TM gap above band 1 of a square photonic crystal of square rods, with plane group p4mm

Light in the plane of an infinite crystal obeys −∇²E = (2πν)² εE, for the field perpendicular to the plane, where ν is 1 over the vacuum wavelength. The cell is spanned by perpendicular vectors of length 1. With centres in fractional coordinates, ε = 6 in a square of side 0.56 (parallel to the axes) centred at (1/2, 1/2); and ε = 1 elsewhere. Bound max ν₁(k) and min ν₂(k) over the Brillouin zone.

Bounds, including that on |k|, are rounded outwards (lower ones down, upper ones up). So are the percentages that bound gap/midgap, which come from the printed bounds on ν.

Wave vectors are listed in the reciprocal basis, so exp(2πi G·r) is periodic for integers G = (h, j), and |G|² = h² + j². The squares fill f = 0.56² ≈ 0.3136 of the cell. So ε has mean 2.568 and Fourier coefficients 5 × f F S, where F is the product of sin x/x at x = π × side × each Cartesian component of G, and S is the mean of exp(−2πi G·r) over the centres. These are the first few, with each entry calculated from unrounded values:

G | G² | F | S | coefficient
(1, 0) | 1 | 0.558 | −1 | −0.875
(1, 1) | 2 | 0.312 | 1 | 0.489
(2, 0) | 4 | −0.105 | 1 | −0.164
(2, 1) | 5 | −0.058 | −1 | 0.092
(2, 2) | 8 | 0.011 | 1 | 0.017
(3, 0) | 9 | −0.160 | −1 | 0.251
(3, 1) | 10 | −0.089 | 1 | −0.140

Write [g] for a function's matrix in the kept plane waves. Ritz's method, with [ε], gives upper bounds. By Cauchy–Schwarz, multiplication by a positive g is at least the operator that is [1/g]⁻¹ on those waves and 0 on the rest. Apply that to g = c − ε, with a constant c > 6. The omitted waves then decouple and see ε = c. So replacing [ε] by c − [1/g]⁻¹ gives lower bounds, so long as each omitted wave has |k + G|² ≥ cν².

For example, at k = (1/2, 0) keep the two waves with |k + G|² = 0.25, the next having 1.25. The better standing wave puts 0.3136 + 0.1751 of its square in the squares, so its Ritz value is ν² ≈ 0.25/(0.4887×6 + 0.5113×1), and ν₁ ≤ 0.270. For ν = 0.255, c ≈ 19.22, and the replacement's larger eigenvalue is c − 1/(0.4887×0.075643 + 0.5113×0.054885) ≈ 3.842, at most |k|²/ν² ≈ 3.845. So ν₁ ≥ 0.255 there.

Symmetry and time reversal leave 1/8 of the zone, a triangle with corners Γ = (0, 0), X = (1/2, 0) and M = (1/2, 1/2). There |k| ≤ 0.7072, so c = (least omitted |G| − 0.7072)²/0.57², rounded down, serves up to ν = 0.57. Where a coarse search puts the edges:

waves | next G² | c | ν₁ at M | ν₂ at X | time
13 | 5 | 7.19 | [0.301, 0.320] | [0.327, 0.369] | 4 ms
45 | 16 | 33.3 | [0.31723, 0.31820] | [0.3631, 0.3657] | 5 ms
137 | 45 | 110 | [0.31798, 0.31813] | [0.36499, 0.36536] | 23 ms
349 | 113 | 303 | [0.318086, 0.318119] | [0.365245, 0.365326] | 0.2 s

With 349 waves, the symmetry points and corners have:

k | vacuum ν² | ν₁ | ν₂
Γ | 0, 1 (×4) | [0.000, 0.001] | [0.535, 0.536]
X | 1/4 (×2) | [0.259, 0.260] | [0.365, 0.366]
M | 1/2 (×4) | [0.318, 0.319] | [0.451, 0.452]

The quadratic form is convex in k. So on a triangle, the top Ritz value in the centre's lowest state is greatest at a corner, and bounds ν₁ from above. Five triangles give ν₁ ≤ 0.3277:

corners | its ν there
Γ, X, (1/4, 1/4) | 0.0387, 0.3001, 0.2138
(1/4, 1/4), X, (1/2, 1/4) | 0.2305, 0.2734, 0.3012
(1/4, 1/4), (1/2, 1/4), (3/8, 3/8) | 0.2254, 0.3032, 0.2934
(3/8, 3/8), (1/2, 1/4), (1/2, 3/8) | 0.2984, 0.2893, 0.3109
(3/8, 3/8), (1/2, 3/8), M | 0.3013, 0.3101, 0.3277

For ν₂, take the lower-bound form, replace it by its tangent in k at the centre, and add a large penalty, of rank one, on its own lowest state there. The least eigenvalue is then at most ν₂², and concave in k, so it's least at a corner. Five triangles give ν₂ ≥ 0.3325:

corners | its ν there
Γ, (1/4, 0), (1/4, 1/4) | 0.5279, 0.4498, 0.4471
(1/4, 0), (3/8, 1/8), (1/4, 1/4) | 0.4480, 0.4014, 0.4544
(1/4, 0), X, (3/8, 1/8) | 0.4448, 0.3369, 0.4026
(1/4, 1/4), X, (1/2, 1/4) | 0.4413, 0.3325, 0.3828
(1/4, 1/4), (1/2, 1/4), M | 0.4286, 0.3865, 0.4189

Now bisect the worst cell repeatedly, each half keeping its parent's bound if that is better.

triangles | max ν₁ ≤ | min ν₂ ≥ | gap/midgap ≥ | time
1 + 1 | 0.4015 | 0.3078 | not proved | 72 ms
5 + 5 | 0.3277 | 0.3325 | 1.4% | 0.4 s
20 + 20 | 0.3182 | 0.3648 | 13.6% | 1.9 s
20 + 80 | 0.3182 | 0.3652 | 13.7% | 6.2 s

So 0.3182 < ν < 0.3652 has no TM mode. Conversely ν₁ ≥ 0.318086 at M and ν₂ ≤ 0.365326 at X, which encloses both edges and limits the ratio to 13.9%. Before rounding, the cutoff's uncertainty in those two levels makes up nearly all of the enclosures' combined width. Those two Ritz states hold 96% and 63% of their electric energy where ε = 6.

TE modes fill this gap: band 1 runs from 0 at Γ to above 0.459 at M.

With 145 waves and other sizes:

side | max ν₁ | min ν₂
0.47 | [0.339, 0.341] | [0.410, 0.412]
0.53 | [0.324, 0.325] | [0.379, 0.381]
0.59 | [0.312, 0.313] | [0.350, 0.351]
0.65 | [0.303, 0.304] | [0.322, 0.323]

Raising ε anywhere lowers every frequency, so 0.325 < ν < 0.35 stays free of TM modes even if each side errs independently by up to 0.03.